Raising a lower bound a few operators at a time: 5 electrons in 5 orbitals of the vinoxy radical with its C2–O bond stretched to 1.40 Å

The vinoxy radical (C₂H₃O, SMILES [CH2]C=O, with its heavy atoms numbered from the left), with its C2–O bond stretched from 1.23 to 1.40 Å. Bond lengths in Å: C1–C2 1.41. We keep 5 electrons in 5 localized ROHF/6-31G orbitals of the doublet, and freeze the other 18. Filled in the mean field: 1 = σ(C2–O), 2 = π(C1–C2). Half filled: 3 = p(O). Empty: 4 = π*(C1–C2), 5 = σ*(C2–O).

Let a_p and b_p remove an up and a down electron from orbital p, and E_pq = a_p†a_q + b_p†b_q. Then H = Σ h_pq E_pq + ½ Σ (pq|rs) (E_pq E_rs − δ_qr E_ps) is defined by these rounded integrals, with h_pq = h_qp and (pq|rs) = (qp|rs) = (rs|pq). Any others are set to zero. That can drop small repulsion integrals. With that and the rounding, this H is only a model of the active space. Energies are in millihartree.
h11 = −3138, h22 = −1908, h33 = −2290, h44 = −1578, h55 = −1994, h15 = 140, h23 = −279, h24 = 240, h34 = −156
(11|11) = 805, (11|22) = 392, (11|33) = 598, (11|44) = 383, (11|55) = 701, (22|22) = 419, (22|33) = 324, (22|44) = 439, (22|55) = 407, (33|33) = 688, (33|44) = 309, (33|55) = 537, (44|44) = 485, (44|55) = 411, (55|55) = 672
(12|12) = 22, (13|13) = 44, (14|14) = 14, (15|15) = 185, (23|23) = 62, (24|24) = 125, (25|25) = 18, (34|34) = 43, (35|35) = 25, (45|45) = 23
(11|15) = −88, (11|23) = 100, (11|24) = −92, (11|34) = 78, (22|15) = 52, (22|23) = −28, (22|24) = −31, (22|34) = −11, (33|15) = −159, (33|23) = 129, (33|24) = −15, (33|34) = 98, (44|15) = 68, (44|23) = −45, (44|24) = −13, (44|34) = −28, (55|15) = −30, (55|23) = 69, (55|24) = −102, (55|34) = 67
(12|13) = 22, (12|14) = −12, (12|25) = 12, (12|35) = −12, (12|45) = −20, (13|25) = −3, (13|35) = −30, (13|45) = −13, (14|25) = −15, (14|35) = −3, (14|45) = 15, (15|23) = −62, (15|24) = −47, (15|34) = −38, (23|24) = −23, (23|34) = 46, (24|34) = −40, (25|35) = 5, (25|45) = −16, (35|45) = 8

E₀ is the lowest energy of this finite-basis H for N↑ = 3 up and N↓ = 2 down electrons. Write u_p = a_p†a_p and d_p = b_p†b_p for the occupations. ⟨H⟩ is linear in the moments, the expectation values of normal-ordered products, which make up the reduced density matrices (RDMs). As H is real, we can take the state to be real, so that a product and its adjoint have the same moment. Minimizing ⟨H⟩ over all values of the moments that meet a chosen set of necessary conditions is a semidefinite program, and gives a lower bound (the variational 2-RDM method, or bootstrap).

The N-representability conditions that we impose are:
- Sum rules: ⟨(N↑ − 3)X⟩ = ⟨(N↓ − 2)X⟩ = 0, where X is 1, a_p†a_q or b_p†b_q.
- Box bounds: a product of occupations has a moment between 0 and 1, and any other moment is within ±0.5.
- ⟨A†A⟩ ≥ 0 for each single operator A that is a product of one or two creators or annihilators.
- The square O†O has ⟨O†O⟩ ≥ 0 for every real combination O of the operators in a chosen basis, so that their moment matrix ⟨A†B⟩ is positive semidefinite. It has a block for each way of changing N↑ and N↓: a†a (with b†b and 1), a†b, b†a, aa, ba, bb, a†a†, a†b†, b†b†, a, b, a† and b†. Complete blocks give the P (pair), Q (hole pair) and G (particle–hole) conditions.

This H is small enough to diagonalize, so we do that first. To make a trial state, we take the main kets of the exact lowest state, and optimize and round their amplitudes. This trial state, which we don't normalize, gives an upper bound. In its kets, pq creates the singlet pair a_p†b_q† + a_q†b_p†, pp creates a_p†b_p†, and a lone p creates a_p†.
ψ = 200|11 22 3⟩ − 52|11 23 4⟩ − 38|11 44 3⟩ − 37|11 33 2⟩ − 30|11 22 4⟩ − 24|11 24 3⟩ − 17|22 55 3⟩ − 12|11 44 2⟩ − 11|11 33 4⟩ − 11|15 33 2⟩ − 6|22 35 1⟩ − 5|12 45 3⟩ + 5|15 22 4⟩ + 5|23 55 4⟩ − 4|15 33 4⟩ + 4|44 55 3⟩ − 2|11 55 3⟩ + 2|15 24 3⟩ + 2|15 44 2⟩ + 2|24 55 3⟩ + 2|33 55 2⟩ − |12 34 5⟩ − |13 44 5⟩
Its energy is U ≈ −7970.802, and its correlation energy, counted from its first ket, is 75. The orbitals hold 1.97, 1.81, 1.01, 0.18 and 0.03 electrons. By the gap we mean U minus the lower bound, and by a gain or loss a rise or fall of the lower bound. We also solve with complete blocks beforehand, and use that bound and E₀ to judge our progress and decide when to stop.

We start with the operators that come nearest to annihilating ψ, those whose ⟨A†A⟩ in ψ is under 0.2 times its average over all states with this number and spin:
Block a†a: a1†a2, a1†a3, a1†a4, a1†a5, a2†a1, a2†a3, a2†a4, a2†a5, a3†a5, a4†a5, u5, b1†b2, b1†b3, b1†b4, b1†b5, b2†b4, b2†b5, b3†b4, b3†b5, d4, b4†b5, b5†b4, d5
Block a†b: all but a2†b1, a3†b1, a3†b3, a4†b1, a4†b2, a4†b3, a5†b1, a5†b2, a5†b3 and a5†b4
Block b†a: b1†a1, b1†a2, b1†a3, b1†a4, b1†a5, b2†a5, b3†a4, b3†a5, b4†a5, b5†a5
Block aa: a5a1, a5a2, a4a3, a5a3, a5a4
Block ba: all but b1a1, b2a1, b3a1, b1a2, b2a2, b3a2, b1a3, b2a3, b1a4 and b3a4
Block bb: all but b2b1, b3b1 and b4b1
Block a†a†: all but a2†a5†, a3†a5† and a4†a5†
Block a†b†: all but a2†b5†, a3†b2†, a3†b4†, a3†b5†, a4†b3†, a4†b4†, a4†b5†, a5†b2†, a5†b3†, a5†b4† and a5†b5†
Block b†b†: b1†b2†, b1†b3†, b1†b4†, b1†b5†, b2†b3†
Block a: a5
Block b: b4, b5
Block a†: a1†, a2†, a3†
Block b†: b1†
The bound is then −10634.

At each step we look for single operators or small groups that would rule out the current minimizer, and shortlist them, mainly by cheap estimates that use ψ. We try each candidate by solving again, and keep the one that raises the bound most per operator. Those that we show or work through are picked afterwards: the winner, and a sample that favours large gains and violations. Choices are made before rounding, and ties or very near ties are broken arbitrarily. Gains, losses and computed bounds follow from the rounded gaps, so a very small gain or loss shows as zero. Moments, matrix entries, weights and other diagnostics are each rounded from unrounded values, so they can disagree in the last digits, or show as zero when small. Numbers are computed in floating point unless they are called proved. Proved bounds are rounded outwards, and the windows between them come from the printed numbers, as do percentages. By the minimizer we mean the optimal moments, taken near their analytic centre if they aren't unique.

In tables, O combines the new operators, and perhaps some already in the basis, so that its square has a negative average at the minimizer.

Steps 1 to 8, showing only what we keep:
step | gap | add | O | ⟨O†O⟩ | in ψ | gain
1 | 2663 | a3†b3 | a3†b3 − 0.9 a3†b2 | −1.2 | 0.02 | 399
2 | 2264 | a3†b1 | a3†b1 + a3†b5 | −1.5 | 0.07 | 347
3 | 1917 | d3 | a1†a5 − d3 | −1.0 | 0.08 | 258
4 | 1659 | a5†a1 | a2†a3 − 0.9 a5†a1 + 0.8 a2†a4 | −1.1 | 0.86 | 292
5 | 1367 | a4†b2 | a4†b2 + 0.7 a1†b5 + 0.7 a3†b4 | −1.4 | 0.73 | 237
6 | 1130 | a3†a5† | a1†a3† + a3†a5† | −1.4 | 0.07 | 238
7 | 892 | b2†b3 | b1†b5 − 0.8 b2†b3 + 0.6 a5†a1 | −0.89 | 0.29 | 135
8 | 757 | b5†b1 | a2†a4 + 0.9 b2†b4 − 0.8 b5†b1 | −0.85 | 0.63 | 151

The dual solution is a certificate: it writes ⟨H⟩ as the bound plus nonnegative terms, such as weighted squares. A term's slack is its value in ψ, so the slacks add up to the gap and show where the bound, or ψ, falls short. In a tight certificate, an operator's square can therefore have a large weight only if the operator nearly annihilates ψ. A certificate's split into squares isn't unique, so squares that we quote in different places can come from different splits.

Step 9. The gap is 606. We try 30 candidates, and show 12.
Terms with most slack, taking at most one from each block: the square of a1†a5 + 0.8 b1†b5 + 0.72 a5†a1 − 0.66 d3 + … with weight 157 has 105; 204(0.5 + ⟨a3†a4⟩) has 68; the square of a3†b2 − 0.87 a2†b4 + 0.87 a4†b2 − 0.37 a3†b3 + … with weight 140 has 59.
(a) The minimizer has ⟨a1†a3†a5a4⟩ = −0.5 (−0.02 in ψ; coefficient 70 in ⟨H⟩, counting every term with this moment), ⟨u4⟩ = 0.81 (0.13 in ψ), ⟨u1u3⟩ = 0.10 (0.91 in ψ), ⟨u1⟩ = 0.89, ⟨u3⟩ = 0.11, ⟨u5⟩ = 0.26 and ⟨u4u5⟩ = 0.12. For O = a4†a5† + 0.9 a1†a3†,
⟨O†O⟩ = [1 − ⟨u4⟩ − ⟨u5⟩ + ⟨u4u5⟩] + 0.81[1 − ⟨u1⟩ − ⟨u3⟩ + ⟨u1u3⟩] + 1.8⟨a1†a3†a5a4⟩ = 0.05 + 0.08 − 0.90 = −0.77, against 0.82 in ψ.
Adding a4†a5† would constrain ⟨a3†a4⟩ and ⟨a1†a3†a5a4⟩, whose box-bound terms have slack 68 + 33 = 101. It gains 52.
(b) The minimizer has ⟨a3†b1†b5a4⟩ = 0.5 (0.02 in ψ; coefficient −76 in ⟨H⟩), ⟨d5⟩ = 0.10, ⟨u1u5⟩ = 0.15, ⟨u3u4⟩ = 0.05, ⟨d1d5⟩ = 0.00 and ⟨a1†b5†b1a5⟩ = 0.02. For O = a4†a3 − 0.7 a1†a5 − 0.7 b1†b5,
⟨O†O⟩ = [⟨u3⟩ − ⟨u3u4⟩] + 0.49[⟨u5⟩ − ⟨u1u5⟩] + 0.49[⟨d5⟩ − ⟨d1d5⟩] + 1.4⟨a1†a3†a5a4⟩ − 1.4⟨a3†b1†b5a4⟩ + 0.98⟨a1†b5†b1a5⟩ = 0.06 + 0.05 + 0.05 − 0.70 − 0.70 + 0.02 = −1.22, against 0.82 in ψ.
Adding a4†a3 would constrain ⟨a3†b1†b5a4⟩, ⟨a1†a3†a5a4⟩ and ⟨d3a3†a4⟩, whose box-bound terms have slack 36 + 33 + 7 = 76. It gains 127.
(c) The minimizer has ⟨u3⟩ = 0.11 (0.92 in ψ) and ⟨a3†b1†b4a5⟩ = 0.5 (0.00 in ψ; coefficient −6 in ⟨H⟩). For A = a5†a3, B = b1†b4 and C = b1†b2,
⟨A†A⟩ = ⟨u3⟩ − ⟨u3u5⟩ = 0.10
⟨A†B⟩ = ⟨a3†b1†b4a5⟩ = 0.5, ⟨B†B⟩ = ⟨d4⟩ − ⟨d1d4⟩ = 0.01
⟨A†C⟩ = ⟨a3†b1†b2a5⟩ = 0.5, ⟨B†C⟩ = ⟨b2†b4⟩ − ⟨d1b2†b4⟩ = 0.00, ⟨C†C⟩ = ⟨d2⟩ − ⟨d1d2⟩ = 0.01
So O = A − 0.8B − 0.7C has ⟨O†O⟩ = −1.4, against 0.92 in ψ.
Adding a5†a3 would constrain ⟨a1†a3†a5a4⟩, ⟨a3†b1†b3a5⟩, ⟨a3†b1†b2a5⟩, ⟨a3†b2†b5a5⟩ and ⟨a3†b1†b4a5⟩, whose box-bound terms have slack 33 + 28 + 12 + 5 + 3 = 81. It gains 72.
Gains from other candidates: a3†a4 → 91; a5†a4 → 41; a4†b1 → 71; a5†b2 → 68; b2†a3, b2†a4 and b4†a2 → 101; b1a3 → 101; b3a4 → 59; a4†b4† → 59; a5†b3† → 61.
We keep a4†a3, which moves an electron from p(O) to π*(C1–C2).

Step 10. The gap is 479. We try 30 candidates, and show 8.
(a) The minimizer has ⟨u4⟩ = 0.64 (0.13 in ψ) and ⟨u4b1†b5⟩ = −0.5 (0.00 in ψ; coefficient 136 in ⟨H⟩). For A = a4†b1†, B = a4†b5†, C = a5†b2† and D = a5†b4†,
⟨A†A⟩ = 1 − ⟨u4⟩ − ⟨d1⟩ + ⟨u4d1⟩ = 0.03
⟨A†B⟩ = −⟨b1†b5⟩ + ⟨u4b1†b5⟩ = −0.57, ⟨B†B⟩ = 1 − ⟨u4⟩ − ⟨d5⟩ + ⟨u4d5⟩ = 0.36
⟨A†C⟩ = ⟨a4†b1†b2a5⟩ = 0.5, ⟨B†C⟩ = ⟨a4†b5†b2a5⟩ = 0.03, ⟨C†C⟩ = 1 − ⟨u5⟩ − ⟨d2⟩ + ⟨u5d2⟩ = 0.60
⟨A†D⟩ = ⟨a4†b1†b4a5⟩ = −0.5, ⟨B†D⟩ = ⟨a4†b5†b4a5⟩ = −0.02, ⟨C†D⟩ = −⟨b2†b4⟩ + ⟨u5b2†b4⟩ = 0.07, ⟨D†D⟩ = 1 − ⟨u5⟩ − ⟨d4⟩ + ⟨u5d4⟩ = 0.80
So O = A + 0.6B − 0.4C + 0.4D has ⟨O†O⟩ = −1.1, against 0.41 in ψ.
Adding a4†b5†, a5†b2† and a5†b4† would constrain ⟨a4†b1†b2a5⟩, ⟨u4b1†b5⟩, ⟨a4†b1†b4a5⟩, ⟨a2†b1†b4a5⟩ and 4 more, whose box-bound terms have slack 20 + 16 + 15 + 14 + 30 = 95. They gain 100, and separately they gain 23, 47 and 28.
(b) The minimizer has ⟨a1†b3†b5a4⟩ = 0.5 (0.00 in ψ; coefficient −6 in ⟨H⟩), ⟨u4d3⟩ = 0.60 (0.06 in ψ), ⟨d3⟩ = 0.60, ⟨d5⟩ = 0.06 and ⟨u1d5⟩ = 0.03. For O = a1†b5 + a4†b3,
⟨O†O⟩ = [⟨d5⟩ − ⟨u1d5⟩] + [⟨d3⟩ − ⟨u4d3⟩] − 2⟨a1†b3†b5a4⟩ = 0.03 + 0.00 − 1.00 = −0.97, against 0.03 in ψ.
Adding a4†b3 would constrain ⟨a2†b3†b4a4⟩ and ⟨a1†b3†b5a4⟩, whose box-bound terms have slack 42 + 3 = 45. It gains 79.
(c) The minimizer has ⟨u4b1†b5⟩ = −0.5 (0.00 in ψ; coefficient 136 in ⟨H⟩), ⟨u4⟩ = 0.64 and ⟨d1d5⟩ = 0.00. For O = b1†b5 + 0.6 u4,
⟨O†O⟩ = [⟨d5⟩ − ⟨d1d5⟩] + 0.36⟨u4⟩ + 1.2⟨u4b1†b5⟩ = 0.06 + 0.23 − 0.60 = −0.31, against 0.060 in ψ.
Adding u4 would constrain ⟨u4b1†b5⟩, whose box-bound term has slack 16. It gains 74.
Gains from other candidates: a5†a3 → 42; a5†b1 → 57; b2†a3 and b2†a4 → 56; b1a4 → 42; a5†b3† → 52.
We keep a4†b3, which moves an electron from p(O) to π*(C1–C2) and flips its spin.

Step 11. The gap is 400. We try 30 candidates, and show 8.
Slack in each block or other part of the certificate, leaving out any that rounds to zero: box bounds 189, a†a 140, a†b 50, b†a 3, ba 9, a†a† 5, a†b† 4.
Terms with most slack: the square of a1†a5 + 0.82 b1†b5 + 0.76 a5†a1 − 0.76 d3 + … with weight 116 has 103; the square of a2†b4 − 0.86 a4†b2 − 0.4 a3†b4 − 0.36 a1†b5 + … with weight 137 has 40; 60(0.5 − ⟨a3†b1†b3a5⟩) has 28.
(a) The minimizer has ⟨u2d3⟩ = 0.74 (0.09 in ψ), ⟨a2†b1†b3a5⟩ = 0.5 (0.00 in ψ; coefficient −6 in ⟨H⟩), ⟨d1⟩ = 0.91, ⟨d3⟩ = 0.75 and ⟨u5d1⟩ = 0.06. For O = a2†b3 + 0.5 a5†b1,
⟨O†O⟩ = [⟨d3⟩ − ⟨u2d3⟩] + 0.25[⟨d1⟩ − ⟨u5d1⟩] − ⟨a2†b1†b3a5⟩ = 0.01 + 0.21 − 0.50 = −0.28, against 0.25 in ψ.
Adding a5†b1 would constrain ⟨a3†b1†b3a5⟩, ⟨a4†b1†b2a5⟩, ⟨a4†b1†b4a5⟩, ⟨a2†b1†b4a5⟩ and 4 more, whose box-bound terms have slack 28 + 20 + 15 + 14 + 30 = 107. It gains 57.
(b) The minimizer has ⟨a4†b1†b4a5⟩ = −0.5 (0.00 in ψ; coefficient 30 in ⟨H⟩), ⟨u4b1†b5⟩ = −0.5 (0.00 in ψ; coefficient 136 in ⟨H⟩), ⟨u4d1⟩ = 0.76, ⟨u4d5⟩ = 0.08, ⟨u5d4⟩ = 0.05 and ⟨a4†b5†b4a5⟩ = −0.02. For O = b4a5 + 0.9 b5a4 + 0.8 b1a4,
⟨O†O⟩ = ⟨u5d4⟩ + 0.81⟨u4d5⟩ + 0.64⟨u4d1⟩ + 1.8⟨a4†b5†b4a5⟩ + 1.6⟨a4†b1†b4a5⟩ + 1.44⟨u4b1†b5⟩ = 0.05 + 0.06 + 0.49 − 0.04 − 0.80 − 0.72 = −0.96, against 0.092 in ψ.
Adding b1a4 would constrain ⟨a4†b1†b2a5⟩, ⟨u4b1†b5⟩ and ⟨a4†b1†b4a5⟩, whose box-bound terms have slack 20 + 16 + 15 = 51. It gains 41.
(c) The minimizer has ⟨u4d3⟩ = 0.66 (0.06 in ψ), ⟨u4⟩ = 0.81, ⟨d5⟩ = 0.09, ⟨d1d5⟩ = 0 and ⟨d3b1†b5⟩ = 0.07. For O = b1†b5 + 0.7 u4 − 0.5 d3,
⟨O†O⟩ = [⟨d5⟩ − ⟨d1d5⟩] + 0.49⟨u4⟩ + 0.25⟨d3⟩ + 1.4⟨u4b1†b5⟩ − ⟨d3b1†b5⟩ − 0.7⟨u4d3⟩ = 0.09 + 0.40 + 0.19 − 0.70 − 0.07 − 0.46 = −0.55, against 0.051 in ψ.
Adding u4 would constrain ⟨u4b1†b5⟩, whose box-bound term has slack 16. It gains 71.
Gains from other candidates: d2 → 38; a4†b1 → 43; b3†a3 → 28; b1a3 → 64; a4†b5† → 23.
We keep u4, which counts the up electrons in π*(C1–C2). The new certificate has u4 in the square of a1†a5 + 0.65 u4 − 0.49 d3 − 0.41 b2†b3 + …, with weight 120.

Step 12. The gap is 329. We try 30 candidates, and show 12.
(a) The minimizer has ⟨a2†b1†b3a5⟩ = 0.5 (0.00 in ψ; coefficient −6 in ⟨H⟩), ⟨u2d3⟩ = 0.56 (0.09 in ψ), ⟨d1⟩ = 0.89, ⟨d3⟩ = 0.57 and ⟨u5d1⟩ = 0.02. For O = a2†b3 + 0.5 a5†b1,
⟨O†O⟩ = [⟨d3⟩ − ⟨u2d3⟩] + 0.25[⟨d1⟩ − ⟨u5d1⟩] − ⟨a2†b1†b3a5⟩ = 0.01 + 0.22 − 0.50 = −0.27, against 0.25 in ψ.
Adding a5†b1 would constrain ⟨a3†b1†b3a5⟩, ⟨a4†b1†b2a5⟩, ⟨a4†b1†b4a5⟩, ⟨a2†b1†b4a5⟩ and 4 more, whose box-bound terms have slack 28 + 20 + 15 + 14 + 30 = 107. It gains 50.
(b) The minimizer has ⟨a3†b1†b3a5⟩ = 0.5 (0.03 in ψ; coefficient −60 in ⟨H⟩), ⟨a3†b1†b2a5⟩ = 0.5 (0.00 in ψ; coefficient −24 in ⟨H⟩), ⟨u3d1⟩ = 0.38 (0.91 in ψ), ⟨u5d2⟩ = 0.08, ⟨u5d3⟩ = 0.04 and ⟨u5b2†b3⟩ = −0.05. For O = b1a3 − b3a5 − 0.9 b2a5,
⟨O†O⟩ = ⟨u3d1⟩ + ⟨u5d3⟩ + 0.81⟨u5d2⟩ − 2⟨a3†b1†b3a5⟩ − 1.8⟨a3†b1†b2a5⟩ + 1.8⟨u5b2†b3⟩ = 0.38 + 0.04 + 0.06 − 1.00 − 0.90 − 0.09 = −1.51, against 0.88 in ψ.
Adding b1a3 would constrain ⟨a3†b1†b3a5⟩, ⟨a3†b1†b2a5⟩ and ⟨a3†b1†b4a5⟩, whose box-bound terms have slack 28 + 12 + 3 = 43. It gains 52.
(c) The minimizer has ⟨a3†b1†b3a5⟩ = 0.5 (0.03 in ψ; coefficient −60 in ⟨H⟩) and ⟨a2†b1†b3a5⟩ = 0.5 (0.00 in ψ; coefficient −6 in ⟨H⟩). For A = a5†b3†, B = a3†b1† and C = a2†b1†,
⟨A†A⟩ = 1 − ⟨u5⟩ − ⟨d3⟩ + ⟨u5d3⟩ = 0.34
⟨A†B⟩ = ⟨a3†b1†b3a5⟩ = 0.5, ⟨B†B⟩ = 1 − ⟨u3⟩ − ⟨d1⟩ + ⟨u3d1⟩ = 0.04
⟨A†C⟩ = ⟨a2†b1†b3a5⟩ = 0.5, ⟨B†C⟩ = −⟨a2†a3⟩ + ⟨d1a2†a3⟩ = 0.01, ⟨C†C⟩ = 1 − ⟨u2⟩ − ⟨d1⟩ + ⟨u2d1⟩ = 0.09
So O = A − 0.9B − 0.8C has ⟨O†O⟩ = −1.3, against 0.85 in ψ.
Adding a5†b3† would constrain ⟨a3†b1†b3a5⟩ and ⟨a2†b1†b3a5⟩, whose box-bound terms have slack 28 + 3 = 31. It gains 45.
Gains from other candidates: a5†a2 → 48; a5†a3 → 38; a5†a4 → 41; b5†b2 → 28; a4†b1 → 37; b2†a3, b2†a4 and b3†a3 → 56; b3†a3 → 24; b1a2 → 36; a5†b2† → 38.
We keep b1a3, which takes a pair from σ(C2–O) and p(O). The new certificate has b1a3 in the square of b5a3 + 0.76 b3a5 + 0.34 b5a2 − 0.31 b1a3 + …, with weight 125, and its cross terms with b1a3 supply all of the coefficient −60 of ⟨a3†b1†b3a5⟩ in ⟨H⟩.

Step 13. The gap is 276.8. We try 30 candidates, and show 10.
Slack by part: box bounds 114, a†a 106, a†b 31, b†a 3, ba 17, a†a† 2, a†b† 4.
Terms with most slack: the square of a1†a5 + 0.86 b1†b5 − 0.78 b2†b3 − 0.78 d3 + … with weight 115 has 81; the square of a2†b4 − 0.59 a4†b2 − 0.26 a1†b5 − 0.22 a2†b2 + … with weight 215 has 22.
(a) The minimizer has ⟨a2†b1†b2a5⟩ = −0.5 (0.00 in ψ; coefficient 24 in ⟨H⟩) and ⟨a2†b1†b4a5⟩ = 0.5 (0.02 in ψ; coefficient −30 in ⟨H⟩). For A = b1†b2, B = b1†b4 and C = a5†a2,
⟨A†A⟩ = ⟨d2⟩ − ⟨d1d2⟩ = 0.03
⟨A†B⟩ = ⟨b2†b4⟩ − ⟨d1b2†b4⟩ = 0.01, ⟨B†B⟩ = ⟨d4⟩ − ⟨d1d4⟩ = 0.03
⟨A†C⟩ = ⟨a2†b1†b2a5⟩ = −0.5, ⟨B†C⟩ = ⟨a2†b1†b4a5⟩ = 0.5, ⟨C†C⟩ = ⟨u2⟩ − ⟨u2u5⟩ = 0.84
So O = A − B + 0.8C has ⟨O†O⟩ = −1.0, against 0.59 in ψ.
Adding a5†a2 would constrain ⟨a2†b2†b5a5⟩, ⟨a2†b1†b4a5⟩, ⟨a2†b1†b2a5⟩, ⟨a2†b3†b5a5⟩ and ⟨a2†b1†b3a5⟩, whose box-bound terms have slack 18 + 14 + 12 + 5 + 3 = 52. It gains 44.8.
(b) The minimizer has ⟨a4†b3†b5a5⟩ = −0.5 (0.00 in ψ; coefficient 16 in ⟨H⟩), ⟨u4⟩ = 0.48, ⟨d5⟩ = 0.06, ⟨u4u5⟩ = 0.06 and ⟨d3d5⟩ = 0.04. For O = b3†b5 + 0.7 a5†a4,
⟨O†O⟩ = [⟨d5⟩ − ⟨d3d5⟩] + 0.49[⟨u4⟩ − ⟨u4u5⟩] + 1.4⟨a4†b3†b5a5⟩ = 0.02 + 0.21 − 0.70 = −0.47, against 0.071 in ψ.
Adding a5†a4 would constrain ⟨a4†b1†b2a5⟩, ⟨a4†b1†b4a5⟩ and ⟨a4†b3†b5a5⟩, whose box-bound terms have slack 20 + 15 + 8 = 43. It gains 40.4.
(c) The minimizer has ⟨a3†b2†b5a5⟩ = −0.5 (0.00 in ψ; coefficient 10 in ⟨H⟩), ⟨a2†b2†b5a5⟩ = −0.5 (−0.01 in ψ; coefficient 36 in ⟨H⟩), ⟨d2⟩ = 0.43 (0.86 in ψ), ⟨u2d5⟩ = 0.06, ⟨u3d5⟩ = 0.02, ⟨u5d2⟩ = 0.06 and ⟨d5a2†a3⟩ = −0.01. For O = a5†b2 − 0.9 a2†b5 − 0.9 a3†b5,
⟨O†O⟩ = [⟨d2⟩ − ⟨u5d2⟩] + 0.81[⟨d5⟩ − ⟨u2d5⟩] + 0.81[⟨d5⟩ − ⟨u3d5⟩] + 1.8⟨a2†b2†b5a5⟩ + 1.8⟨a3†b2†b5a5⟩ − 1.62⟨d5a2†a3⟩ = 0.37 + 0.00 + 0.03 − 0.90 − 0.90 + 0.02 = −1.38, against 0.84 in ψ.
Adding a5†b2 would constrain ⟨a2†b2†b5a5⟩ and ⟨a3†b2†b5a5⟩, whose box-bound terms have slack 18 + 5 = 23. It gains 43.2.
Gains from other candidates: a4†a1 → 10.9; b4†b1 → 36.0; a4†b1 → 35.9; b2†a2, b2†a4 and b4†a4 → 39.7; b2a2 → 22.6; b1a4 → 39.7; a5†b2† and a5†b4† → 56.6.
We keep a5†a2, which moves an electron from π(C1–C2) to σ*(C2–O). The new certificate has a5†a2 in the square of b2†b5 − 0.83 b1†b4 − 0.67 a1†a2 + 0.43 a5†a2 + …, with weight 42, and its cross terms with a5†a2 supply all of the coefficient 36 of ⟨a2†b2†b5a5⟩ in ⟨H⟩.

Step 14. The gap is 232.0. We try 27 candidates, and show 10.
(a) The minimizer has ⟨a4†b1†b4a5⟩ = −0.5 (0.00 in ψ; coefficient 30 in ⟨H⟩), ⟨a4†b1†b2a5⟩ = 0.5 (0.01 in ψ; coefficient −40 in ⟨H⟩), ⟨u4d1⟩ = 0.42, ⟨u5d2⟩ = 0.05, ⟨u5d4⟩ = 0.06 and ⟨u5b2†b4⟩ = 0.02. For O = b1a4 − 0.9 b2a5 + 0.9 b4a5,
⟨O†O⟩ = ⟨u4d1⟩ + 0.81⟨u5d2⟩ + 0.81⟨u5d4⟩ − 1.8⟨a4†b1†b2a5⟩ + 1.8⟨a4†b1†b4a5⟩ − 1.62⟨u5b2†b4⟩ = 0.42 + 0.04 + 0.05 − 0.90 − 0.90 − 0.03 = −1.32, against 0.12 in ψ.
Adding b1a4 gains 41.3.
(b) The minimizer has ⟨a4†b3†b5a5⟩ = −0.5 (0.00 in ψ; coefficient 16 in ⟨H⟩), ⟨d2⟩ = 0.44 (0.86 in ψ), ⟨u4⟩ = 0.47, ⟨d5⟩ = 0.06, ⟨u4u5⟩ = 0.06, ⟨d1d2⟩ = 0.41, ⟨d3d5⟩ = 0.04 and ⟨b1†b5†b3b2⟩ = 0.00. For O = a5†a4 − 0.9 b1†b2 + 0.9 b3†b5,
⟨O†O⟩ = [⟨u4⟩ − ⟨u4u5⟩] + 0.81[⟨d2⟩ − ⟨d1d2⟩] + 0.81[⟨d5⟩ − ⟨d3d5⟩] − 1.8⟨a4†b1†b2a5⟩ + 1.8⟨a4†b3†b5a5⟩ − 1.62⟨b1†b5†b3b2⟩ = 0.41 + 0.02 + 0.02 − 0.90 − 0.90 + 0.00 = −1.35, against 0.12 in ψ.
Adding a5†a4 gains 42.6.
(c) The minimizer has ⟨a1†b1†b4a4⟩ = −0.5 (0.00 in ψ; coefficient 28 in ⟨H⟩), ⟨d1⟩ = 0.90, ⟨d4⟩ = 0.10 and ⟨u1d4⟩ = 0.10. For O = a1†b4 − 0.6 a4†b1,
⟨O†O⟩ = [⟨d4⟩ − ⟨u1d4⟩] + 0.36[⟨d1⟩ − ⟨u4d1⟩] + 1.2⟨a1†b1†b4a4⟩ = 0.00 + 0.17 − 0.60 = −0.43, against 0.31 in ψ.
Adding a4†b1 gains 37.1.
Gains from other candidates: b2†b1 → 18.6; b3†b2 → 19.7; a2†b1 → 25.6; a5†b2 → 25.1; a5†b3 → 14.1; b2†a4 → 17.6; a4†b4† → 20.8.
We keep a5†a4, which moves an electron from π*(C1–C2) to σ*(C2–O). The new certificate has a5†a4 in the square of b1†b2 + 0.76 b2†b5 − 0.75 b1†b4 − 0.48 a5†a4 + …, with weight 42, and its cross terms with a5†a4 supply all of the coefficient −40 of ⟨a4†b1†b2a5⟩ in ⟨H⟩.

If a square averages to −v at the minimizer, forcing it up to zero should raise the bound by about kv²/2, where k is its stiffness. A new operator often gains more than that, since it allows other squares too. One extra solve gives the stiffness of every square: 1/k = gᵀ(∇²Φ)⁻¹g, where g is the gradient of that average with respect to the independent moments, and Φ = −μ Σ log det is the interior-point solver's barrier, summed over the blocks and scalar inequalities, at the central path's point with μ = gap/200. These estimates can be a poor guide, so we leave them out at steps where box bounds account for much of the gap.

Step 15. The gap is 189.4. We try 26 candidates, and show 12.
Slack by part: box bounds 19, a†a 112, a†b 32, b†a 3, ba 17, a†a† 2, a†b† 4.
Terms with most slack: the square of a1†a5 + 0.85 b1†b5 − 0.8 d3 − 0.79 b2†b3 + … with weight 113 has 81; the square of a2†b4 − 0.6 a4†b2 − 0.25 a1†b5 − 0.24 a2†b2 + … with weight 209 has 23.
(a) The minimizer has ⟨a3†b2†b5a5⟩ = −0.5 (0.00 in ψ; coefficient 10 in ⟨H⟩), ⟨d2⟩ = 0.43 (0.86 in ψ), ⟨d5⟩ = 0.06, ⟨u3d5⟩ = 0.02 and ⟨u5d2⟩ = 0.06. For O = a3†b5 − 0.7 a5†b2,
⟨O†O⟩ = [⟨d5⟩ − ⟨u3d5⟩] + 0.49[⟨d2⟩ − ⟨u5d2⟩] + 1.4⟨a3†b2†b5a5⟩ = 0.04 + 0.18 − 0.70 = −0.48, against 0.42 in ψ.
Adding a5†b2 would give the enlarged matrix the lowest eigenvalue −0.53, whose eigenvector's square has stiffness 180, which suggests a gain of 25. It gains 26.2.
(b) The minimizer has ⟨a1†b1†b4a4⟩ = −0.5 (0.00 in ψ; coefficient 28 in ⟨H⟩), ⟨d1⟩ = 0.90, ⟨d4⟩ = 0.10, ⟨u1d4⟩ = 0.10 and ⟨u4d1⟩ = 0.43. For O = a1†b4 − 0.6 a4†b1,
⟨O†O⟩ = [⟨d4⟩ − ⟨u1d4⟩] + 0.36[⟨d1⟩ − ⟨u4d1⟩] + 1.2⟨a1†b1†b4a4⟩ = 0.00 + 0.17 − 0.60 = −0.43, against 0.31 in ψ.
Adding a4†b1 would give eigenvalue −0.47 and stiffness 750, so we expect 83. It gains 36.2.
Gains from other candidates: the constant → 14.4; u2 → 33.2; a4†a1 → 12.9; b4†b1 → 11.6; a2†b1 → 27.7; b3†a1, b4†a1 and b5†a3 → 27.8; b4†a1 → 14.5; b1a1 → 12.6; a4†b4† → 21.0; a5†b3† → 12.9.
We keep a4†b1, which moves an electron from σ(C2–O) to π*(C1–C2) and flips its spin.

Step 16. The gap is 153.2. We try 25 candidates, and show 7.
The off-diagonal moments that lower the minimizer's energy most, relative to ψ, are ⟨a2†a4⟩ = 0.04 (0.15 in ψ; coefficient 480 in ⟨H⟩), ⟨b1†b2†b5b3⟩ = −0.38 (−0.05 in ψ; coefficient 118 in ⟨H⟩) and ⟨a1†b2†b3a5⟩ = 0.31 (0.05 in ψ; coefficient −124 in ⟨H⟩).
add | lowest eigenvector of the enlarged matrix | eigenvalue −v | eigenvector's square in ψ | k | kv²/2 | gain
u2 | 0.5 b1†b5 − 0.4 b2†b3 − 0.4 d3 + 0.4 u2 + … | −0.14 | 0.18 | 710 | 7.0 | 18.5
d2 | 0.6 b2†b3 − 0.4 d2 − 0.3 b5†b1 − 0.3 b1†b5 + … | −0.079 | 0.17 | 760 | 2.4 | 6.7
b3†b2 | 0.6 b1†b5 − 0.5 b3†b2 + 0.5 a1†a5 + 0.1 b2†b3 + … | −0.28 | 0.17 | 340 | 13 | 20.1
b5†b2 | 0.6 a3†a5 + 0.6 b5†b2 + 0.5 b1†b3 − 0.1 b1†b2 + … | −0.39 | 0.24 | 170 | 13 | 12.0
a5†b2 | 0.6 a3†b5 − 0.6 a5†b2 − 0.4 a1†b3 − 0.3 a1†b4 + … | −0.42 | 0.24 | 200 | 18 | 19.8
b2a3 | 0.8 b5a5 + 0.5 b2a3 + 0.1 b4a3 − 0.1 b3a3 + … | −0.31 | 0.22 | 190 | 9.1 | 6.0
b3†b5† | 0.9 b1†b2† + 0.5 b3†b5† + 0.2 b1†b3† − 0.05 b1†b4† | −0.15 | 0.16 | 240 | 2.7 | 3.5
We keep b3†b2, which moves an electron from π(C1–C2) to p(O).

Step 17. The gap is 133.1. We try 33 candidates, and show 13.
Terms with most slack: the square of a1†a5 + 0.98 b1†b5 − 0.75 d3 − 0.59 b2†b4 + … with weight 158 has 47; the square of a2†b4 − 0.51 a4†b2 − 0.39 a3†b2 − 0.32 a1†b5 + … with weight 213 has 15.
(a) The minimizer has ⟨a1†b2†b4a5⟩ = 0.22 (0.03 in ψ; coefficient −94 in ⟨H⟩), ⟨u2u4⟩ = 0.23 (0.08 in ψ), ⟨a2†b2†b4a4⟩ = −0.25 (−0.16 in ψ; coefficient 250 in ⟨H⟩), ⟨u4⟩ = 0.33, ⟨u5⟩ = 0.11, ⟨d2⟩ = 0.67, ⟨u1u5⟩ = 0.07, ⟨d2d4⟩ = 0.00 and ⟨a1†a4†a5a2⟩ = 0.006. For O = a1†a5 − 0.8 a2†a4 − 0.6 b4†b2,
⟨O†O⟩ = [⟨u5⟩ − ⟨u1u5⟩] + 0.64[⟨u4⟩ − ⟨u2u4⟩] + 0.36[⟨d2⟩ − ⟨d2d4⟩] + 1.6⟨a1†a4†a5a2⟩ − 1.2⟨a1†b2†b4a5⟩ + 0.96⟨a2†b2†b4a4⟩ = 0.040 + 0.064 + 0.241 + 0.010 − 0.264 − 0.240 = −0.149, against 0.18 in ψ.
Adding b4†b2 would give eigenvalue −0.11 and stiffness 880, so we expect 5.3. It gains 16.2.
(b) The minimizer has ⟨u1d2⟩ = 0.660 (0.86 in ψ), ⟨a1†b2†b4a5⟩ = 0.217 (0.03 in ψ; coefficient −94 in ⟨H⟩), ⟨u1⟩ = 0.960, ⟨d2⟩ = 0.668, ⟨d4⟩ = 0.11 and ⟨u5d4⟩ = 0.07. For O = a1†b2† − 0.3 a5†b4†,
⟨O†O⟩ = [1 − ⟨u1⟩ − ⟨d2⟩ + ⟨u1d2⟩] + 0.09[1 − ⟨u5⟩ − ⟨d4⟩ + ⟨u5d4⟩] − 0.6⟨a1†b2†b4a5⟩ = 0.032 + 0.077 − 0.130 = −0.021, against 0.074 in ψ.
Adding a5†b4† would give eigenvalue −0.058 and stiffness 1300, so we expect 2.2. It gains 3.4.
(c) The minimizer has ⟨u2b1†b5⟩ = −0.15 (0.03 in ψ; coefficient 104 in ⟨H⟩), ⟨u2⟩ = 0.89, ⟨d1⟩ = 0.88, ⟨d5⟩ = 0.06, ⟨u2d1⟩ = 0.88, ⟨d1d5⟩ = 0.00 and ⟨b1†b5⟩ = −0.01. For O = b1†b5 + 0.9 u2 − 0.8 d1,
⟨O†O⟩ = [⟨d5⟩ − ⟨d1d5⟩] + 0.81⟨u2⟩ + 0.64⟨d1⟩ + 1.8⟨u2b1†b5⟩ − 1.6⟨b1†b5⟩ − 1.44⟨u2d1⟩ = 0.060 + 0.721 + 0.563 − 0.270 + 0.016 − 1.267 = −0.177, against 0.060 in ψ.
Adding u2 and d1 would give eigenvalue −0.20 and stiffness 1500, so we expect 30. They gain 54.6, and separately they gain 17.0 and 1.5.
Gains from other candidates: u2 and u3 → 48.8; u2, u3 and a3†a4 → 59.4; a5†a3 → 6.8; b4†b3 → 12.6; a5†b2 → 13.4; b2a3 → 6.9; b3b1 → 2.6; a4†b4† → 11.4; a5†b5† → 4.9; b2†b5† and b4†b5† → 1.8.
We keep u2 and d1. To see why u2 and d1 go together, note that u2|11 22 3⟩ = d1|11 22 3⟩. So this ket of ψ is annihilated by u2 − d1. Its square averages to 0.060 in ψ, against 0.95 for u2 alone. The new certificate has d1 in the square of u2 − 0.96 d1 + 0.89 a1†a5 + 0.88 b1†b5 + …, with weight 154.

Step 18. The gap is 78.5. We try 29 candidates, and show 10.
Slack by part: box bounds 5, a†a 41, a†b 16, b†a 2, ba 9, a†a† 2, a†b† 4.
Off the diagonal, the energy is lowered most by ⟨a2†a4⟩ = 0.08 (0.15 in ψ; coefficient 480 in ⟨H⟩), ⟨a2†b2†b4a4⟩ = −0.24 (−0.16 in ψ; coefficient 250 in ⟨H⟩) and ⟨a1†b2†b4a5⟩ = 0.21 (0.03 in ψ; coefficient −94 in ⟨H⟩).
add | eigenvector | −v | in ψ | k | kv²/2 | gain
1 | 0.4 b2†b4 − 0.4 u5 + 0.3 a2†a4 + 0.5 + … | −0.015 | 0.020 | 15000 | 1.7 | 4.4
a4†a2 | 0.7 b2†b4 − 0.5 b1†b5 + 0.3 a4†a2 − 0.2 a5†a1 + … | −0.070 | 0.041 | 6100 | 15 | 19.3
a5†a3 | 0.8 b2†b5 + 0.5 a5†a3 − 0.3 b1†b3 + 0.3 a5†a4 + … | −0.28 | 0.16 | 420 | 16 | 9.3
b4†b2 | 0.7 a1†a5 − 0.6 a2†a4 − 0.3 b4†b2 + 0.1 b5†b1 + … | −0.10 | 0.043 | 1600 | 8.0 | 18.1
a5†b2 | 0.8 a3†b5 − 0.5 a5†b2 − 0.3 a1†b4 − 0.09 a1†b3 + … | −0.28 | 0.17 | 420 | 16 | 10.0
b5†a3 | 0.9 b2†a5 − 0.4 b5†a3 − 0.09 b1†a3 − 0.08 b1†a4 + … | −0.21 | 0.17 | 390 | 8.6 | 3.8
b2a3 | 0.8 b5a5 + 0.5 b2a3 + 0.2 b2a4 − 0.1 b3a3 + … | −0.26 | 0.15 | 370 | 13 | 4.2
a3†b2†, a4†b3†, a5†b5† | 0.8 a3†b2† + 0.4 a5†b5† + 0.2 a1†b1† + 0.2 a4†b3† + … | −0.23 | 0.14 | 550 | 15 | 14.1
a4†b3† | 0.9 a3†b3† − 0.2 a4†b3† + 0.2 a1†b1† + 0.1 a2†b3† + … | −0.030 | 0.010 | 3800 | 1.7 | 3.5
a5†b5† | 0.9 a1†b1† + 0.2 a5†b1† + 0.2 a3†b3† + 0.1 a5†b5† + … | −0.017 | 0.0035 | 16000 | 2.3 | 3.1
We keep a4†a2, which moves an electron from π(C1–C2) to π*(C1–C2). Note that b2†b4|11 44 3⟩ = a4†a2|11 22 3⟩. These kets have amplitudes −38 and 200 in ψ, so they cancel in b2†b4 + 0.19 a4†a2. Its square averages to 0.017 in ψ, against 0.046 for b2†b4 alone. The new certificate has a4†a2 in the square of b1†b5 − 0.99 b2†b4 + 0.53 a1†a5 − 0.31 a4†a2 + …, with weight 153, and its cross terms with a4†a2 supply 95 of the coefficient 250 of ⟨a2†b2†b4a4⟩ in ⟨H⟩.

Steps 19 to 29, showing only what we keep:
step | gap | add | O | ⟨O†O⟩ | in ψ | gain
19 | 59.2 | a3†a4 | a3†a4 − 0.9 a1†a5 + 0.4 b3†b2 + 0.2 d1 | −0.086 | 0.042 | 9.5
20 | 49.7 | b4†b2 | a1†a5 − 0.9 a2†a4 − 0.4 b4†b2 | −0.060 | 0.064 | 9.4
21 | 40.3 | b4†b3 | a1†a5 − 0.7 b4†b3 | −0.15 | 0.046 | 8.2
22 | 32.1 | a5†a3 | b2†b5 + 0.5 a5†a3 | −0.27 | 0.23 | 7.9
23 | 24.24 | u3 | u3 − 0.9 d1 − 0.9 d5 + 0.7 d3 + 0.5 a3†a4 − 0.2 a4†a3 | −0.043 | 0.014 | 4.88
24 | 19.36 | a3†a2 | a1†a5 − 0.5 b3†b4 − 0.4 a3†a2 − 0.1 b3†b2 + 0.1 b5†b1 | −0.013 | 0.0055 | 2.94
25 | 16.42 | a3†a1 | b3†b5 − 0.7 b1†b2 − 0.6 a3†a1 − 0.6 b1†b4 − 0.4 a2†a1 | −0.017 | 0.024 | 2.23
26 | 14.19 | a5†b1 | a1†b5 − 0.7 a3†b3 + 0.3 a4†b2 − 0.2 a5†b1 | −0.025 | 0.018 | 1.58
27 | 12.61 | a5†b2 | a2†b5 − 0.6 a1†b3 − 0.2 a5†b2 | −0.015 | 0.023 | 1.32
28 | 11.29 | b5†b3 | a2†a5 + 0.7 a3†a5 + 0.4 b5†b3 | −0.011 | 0.016 | 0.90
29 | 10.39 | b5†b2 | a2†a5 + 0.8 b1†b3 + 0.1 b5†b2 − 0.06 a5†a3 | −0.0050 | 0.0048 | 0.88

With 30 operators added, the bound is −7980.31 and the gap is 9.51. We stop here to keep the program small.

To judge what completing one block would gain, we can add up kv²/2 over the negative eigenvectors that it would have at the last minimizer:
block | lowest eigenvalue | Σ kv²/2 | gain
a†a | −0.021 | 1.0 | 2.62
a†b | −0.0049 | 0.33 | 0.62
b†a | −0.031 | 0.40 | 1.35
aa | 0 | 0 | 0.00
ba | −0.019 | 0.70 | 1.71
bb | −0.0022 | 0.07 | 0.08
a†a† | −0.000025 | <0.01 | 0.00
a†b† | −0.026 | 1.4 | 2.92
b†b† | 0.0040 | 0 | 0.00
Completing every block, which gives all of P, Q and G, would leave a gap of 4.35. Adding the T1 and T2 conditions as well, ⟨O†O + OO†⟩ ≥ 0 for every cubic O, would leave 0.860.

To see which of the first 18 choices still matter, we take each out of the final basis in turn:
operators | gain when added | loss if removed now
a3†b3 | 399 | 1.39
a3†b1 | 347 | 0.15
d3 | 258 | 149.8
a5†a1 | 292 | 9.84
a4†b2 | 237 | 1.72
a3†a5† | 238 | 0.00
b2†b3 | 135 | 59.1
b5†b1 | 151 | 7.46
a4†a3 | 127 | 4.23
a4†b3 | 79 | 0.32
u4 | 71 | 22.8
b1a3 | 52 | 0.23
a5†a2 | 44.8 | 1.54
a5†a4 | 42.6 | 24.4
a4†b1 | 36.2 | 13.04
b3†b2 | 20.1 | 8.26
u2, d1 | 54.6 | 40.7
a4†a2 | 19.3 | 5.28

The sum-of-squares certificate for the conditions that we chose, rounded to rational numbers and verified in exact arithmetic, proves E₀ ≥ −7980.32. These are some of its main squares:
weight | operator | slack
774 | a1†a5 + 0.3 b1†b5 − 0.23 d3 + 0.18 u4 + … | 0.6
638 | b1†b5 − 0.22 d3 + 0.15 u4 + 0.12 u2 + … | 0.5
296 | d1 + 0.92 d5 − 0.64 u2 − 0.57 u4 + … | 0.3
174 | a2†b4 − 0.27 a4†b2 − 0.16 a2†b2 − 0.14 a2†b3 + … | 0.1
152 | a2†a4 + 0.76 b2†b4 − 0.28 a3†a2 − 0.23 b3†b4 + … | 0.2
70 | d3 + 0.79 b2†b3 + 0.68 a3†a4 − 0.63 u2 + … | 0.4
Since a1†a5 puts an electron into the nearly full σ(C2–O), it nearly annihilates ψ, and its square averages to only 0.011 there.
Since b1†b5 puts an electron into the nearly full σ(C2–O), it nearly annihilates ψ, and its square averages to only 0.012 there.
Note that a2†b4|11 44 3⟩ = −a4†b2|11 22 3⟩. These kets have amplitudes −38 and 200 in ψ, so they cancel in a2†b4 − 0.19 a4†b2. Its square averages to 0.00040 in ψ, against 0.030 for a2†b4 alone.

With the trial state, we have proved −7980.32 ≤ E₀ ≤ −7970.80, a window of 9.52, or 13% of ψ's correlation energy. Our earlier diagonalization gave E₀ ≈ −7971.54, so the lower bound is off by 8.78 and the upper by 0.74.